BeB⁸⁺ at a bond length of 0.4: a moment bootstrap for the energy, and which identities to add

An electron moves around two fixed nuclei on the z axis: A, of charge 5, at z = −0.2, and B, of charge 4, at z = 0.2. The boron nucleus is A, not B. The electron's distances are a from A and b from B. E is the ground-state energy. In atomic units, without the constant Coulomb energy between A and B,
  H = −∇²/2 + V, with V = −5/a − 4/b.
A large variational calculation gives E ≈ −23.6986 (computed), and the continuum starts at 0. The task is to prove a lower bound without a basis set.

Use the prolate spheroidal coordinates λ = 5(a + b)/2 and μ = 5(a − b)/2, and let p = λ² − μ², so that λ ≥ 1, −1 ≤ μ ≤ 1 and V = 5μ/p − 45λ/p. The lowest state is unique and has no nodes, so it is a function of λ and μ. With Δ = ∇²,
  |∇λ|² = 25(λ² − 1)/p, |∇μ|² = 25(1 − μ²)/p, ∇λ·∇μ = 0, Δλ = 50λ/p, Δμ = −50μ/p.

Let ψ be the lowest state, ⟨X⟩ the mean of X with weight |ψ|², and g = ∇ ln ψ. For any function f, ⟨f(H − E)⟩ = 0, which after integrating by parts reads
  ⟨f|g|²/2 + f(V − E) − Δf/4⟩ = 0.
For any vector field Y, integrating by parts gives
  ⟨Y·g + div Y/2⟩ = 0,
where div(h∇v) = ∇h·∇v + hΔv. Here Y and ∇f must stay bounded near the charges, have no jumps, and grow at most like a power, so that no boundary term is left. The bootstrap keeps a few of these identities, forgets that they come from a wave function, and allows any probability distribution of the configuration and of g that satisfies them. The bound is the lowest energy of any allowed distribution. An identity that this distribution already satisfies can't improve it alone. One that it violates may not either, if other distributions tie with it. To prove a bound, add the identities with multipliers, so that f and Y become sums. Completing the square in g gives
  ⟨f(V − E) − Δf/4 + div Y/2 − |Y|²/(2f)⟩ ≤ 0, provided that f ≥ 0.
So if the function in these brackets is nowhere negative with E₀ in place of E, then (E − E₀)⟨f⟩ ≥ 0, and E ≥ E₀. “Proved” means that this was verified rigorously for all configurations by Bernstein subdivision. Proved bounds are rounded down, and the gaps and their percentages come from the bounds and E as printed. Limits are for ε → 0⁺, and a vanishing probability can still add to a mean that is large there. The distributions are rounded, so they meet even the kept identities only to within about 3% of their terms.

Each round scans a list of 18 simple identities for single additions, taking each f with its matching Y. It also looks for groups, by adding all the identities up to some degree and, if they gain, dropping the least useful in turn. It sets aside additions that gain too little, are numerically doubtful, or would bring more than 6 new identities or 17 in all. Of the rest it keeps the one with the largest estimate of ln(old gap/new gap)/(n + 1), even if another has a better bound. Here n is the number of identities added, and the gap is to the computed E. Any other additions shown are picked afterwards, and only if their bounds are worse and don't nearly tie. The tests on the distributions also come afterwards, and play no part in the choice.

Start with (1) and (2):
  (1) f = 1: ⟨|g|²⟩/2 + 5⟨μ/p⟩ − 45⟨λ/p⟩ − E = 0.
  (2) Y = ∇λ: ⟨∇λ·g⟩ + 25⟨λ/p⟩ = 0.
With f = 1 and Y = 2∇λ, E ≥ −50 is proved, which leaves a gap of 26 to the computed E.
The allowed distribution with the lowest energy is about this one (computed), which no wave function has:
  probability 1 at λ = 1/ε + 1, μ = 0 (far away, in the midplane), with g = −2∇λ
  probability 4ε at λ = 1, μ = ε − 1 (at A), with g = −2∇λ

Round 1. Some of the candidate identities, tested on this distribution with E = −50:
  (3) Y = μ∇μ: ⟨μ∇μ·g⟩ + 25⟨1/p⟩/2 − 75⟨μ²/p⟩/2 = 0.
    Here the left side is 0 + 25.0 − 75.0 ≈ −50.0.
  (4) Y = λ∇μ: ⟨λ∇μ·g⟩ − 25⟨λμ/p⟩ = 0.
    Here the left side is 0 + 50.0 ≈ 50.0.
  (5) f = μ: ⟨μ|g|²⟩/2 + 25⟨μ/p⟩/2 − 45⟨λμ/p⟩ + 5⟨μ²/p⟩ − E⟨μ⟩ = 0.
    Here the left side is 0 − 25.0 + 90.0 + 10.0 + 0 ≈ 75.0.
  (6) Y = μ∇λ: ⟨μ∇λ·g⟩ + 25⟨λμ/p⟩ = 0.
    Here the left side is 0 − 50.0 ≈ −50.0.
Adding identities to those kept so far would give (computed):
  (3): E ≥ −26.2
  (4): E ≥ −42.4
  (5) and (6): E ≥ −43.7
Keep (3). With f = 1 and Y = 1.33∇λ − 0.8μ∇μ, E ≥ −26.2 is proved, which leaves a gap of 2.5.
The allowed distribution with the lowest energy is about this one (computed), which no wave function has:
  probability 1 at λ = 1.45, μ = −0.68 (0.15 from A), with g = −1.33∇λ − 0.544∇μ

Round 2. Some of the candidate identities, tested on this distribution with E = −26.2:
  (7) Y = ∇μ: ⟨∇μ·g⟩ − 25⟨μ/p⟩ = 0.
    Here the left side is −4.5 + 10.4 ≈ 5.9.
  (4) as above.
    Here the left side is −6.5 + 15.0 ≈ 8.5.
  (5) as above.
    Here the left side is −10.9 − 5.2 + 27.1 + 1.4 − 17.8 ≈ −5.4.
  (6) as above.
    Here the left side is 15.2 − 15.0 ≈ 0.2.
Adding identities to those kept so far would give (computed):
  (7): E ≥ −24.76
  (4): E ≥ −24.88
  (5) and (6): E ≥ −25.03
Keep (7). With f = 1 and Y = 1.27∇λ + (0.26 − 0.63μ)∇μ, E ≥ −24.78 is proved, which leaves a gap of 1.1.
The allowed distribution with the lowest energy is about this one (computed), which no wave function has:
  probability 0.89 at λ = 1.47, μ = −0.61 (0.17 from A), with g = −1.27∇λ − 0.644∇μ
  probability 0.11 at λ = 1.46, μ = 1 (on the axis, 0.092 from B), with g = −1.27∇λ + 0.37∇μ

Round 3. Some of the candidate identities, tested on this distribution with E = −24.78:
  (5) as above.
    Here the left side is −5.9 − 2.6 + 13.7 + 1.4 − 10.7 ≈ −4.1.
  (6) as above.
    Here the left side is 7.69 − 7.61 ≈ 0.08.
  (4) as above.
    Here the left side is −7.39 + 7.61 ≈ 0.22.
  (8) f = λ: ⟨λ|g|²⟩/2 − 25⟨λ/p⟩/2 − 45⟨λ²/p⟩ + 5⟨λμ/p⟩ − E⟨λ⟩ = 0.
    Here the left side is 22.7 − 10.9 − 57.7 − 1.5 + 36.4 ≈ −11.0.
  (9) Y = λ∇λ: ⟨λ∇λ·g⟩ + 75⟨λ²/p⟩/2 − 25⟨1/p⟩/2 = 0.
    Here the left side is −32.1 + 48.1 − 7.4 ≈ 8.6.
  (10) Y = μ²∇λ: ⟨μ²∇λ·g⟩ + 25⟨λμ²/p⟩ = 0.
    Here the left side is −10.3 + 10.4 ≈ 0.1.
  (11) Y = μ²∇μ: ⟨μ²∇μ·g⟩ + 25⟨μ/p⟩ − 50⟨μ³/p⟩ = 0.
    Here the left side is −1.87 − 5.16 + 0.79 ≈ −6.24.
Adding identities to those kept so far would give (computed):
  (5) and (6): E ≥ −24.45
  (4): no gain (meaning under about 1% of what is left to gain)
  (8) and (9): E ≥ −24.66
  (10): no gain
  (11): E ≥ −24.37
Keep (11). With f = 1 and Y = 1.26∇λ + (0.27 − 0.65μ − 0.1μ²)∇μ, E ≥ −24.38 is proved, which leaves a gap of 0.68.
The allowed distribution with the lowest energy is about this one (computed), which no wave function has:
  probability 0.55 at λ = 1.48, μ = −0.71 (0.15 from A), with g = −1.26∇λ − 0.681∇μ
  probability 0.45 at λ = 1.47, μ = 0.6 (0.17 from B), with g = −1.26∇λ + 0.16∇μ

Round 4. Some of the candidate identities, tested on this distribution with E = −24.38:
  (8) as above.
    Here the left side is 21.3 − 10.6 − 56.4 − 0.6 + 36.0 ≈ −10.3.
  (9) as above.
    Here the left side is −31.5 + 47.0 − 7.2 ≈ 8.3.
  (12) f = λμ: ⟨λμ|g|²⟩/2 + 5⟨λμ²/p⟩ − 45⟨λ²μ/p⟩ − E⟨λμ⟩ = 0.
    Here the left side is −3.96 + 1.88 + 8.25 − 4.41 ≈ 1.76.
  (13) Y = λμ∇λ: ⟨λμ∇λ·g⟩ + 75⟨λ²μ/p⟩/2 − 25⟨μ/p⟩/2 = 0.
    Here the left side is 4.79 − 6.87 + 1.02 ≈ −1.06.
  (4) as above.
    Here the left side is −3.14 + 3.06 ≈ −0.08.
  (14) f = λ²: ⟨λ²|g|²⟩/2 + 25⟨1/p⟩/2 − 75⟨λ²/p⟩/2 − 45⟨λ³/p⟩ + 5⟨λ²μ/p⟩ − E⟨λ²⟩ = 0.
    Here the left side is 31.5 + 7.2 − 47.0 − 83.3 − 0.9 + 53.1 ≈ −39.4.
  (6) as above.
    Here the left side is 3.20 − 3.06 ≈ 0.14.
Adding identities to those kept so far would give (computed):
  (8) and (9): E ≥ −24.26
  (12) and (13): no gain
  (4): no gain
  (6): no gain
  (9) and (14): E ≥ −23.98
Keep (9) and (14). Leaving one of them out would give, for example (computed):
  (14) alone: no gain
With f = 1 + 0.01λ² and Y = (1.158 + 0.096λ)∇λ + (0.273 − 0.65μ − 0.1μ²)∇μ, E ≥ −23.99 is proved, which leaves a gap of 0.29.
One more round was tried, but did not end in a better proved bound.

With 7 identities, the gap is 1.1% of the first one, and 1.2% of the binding energy.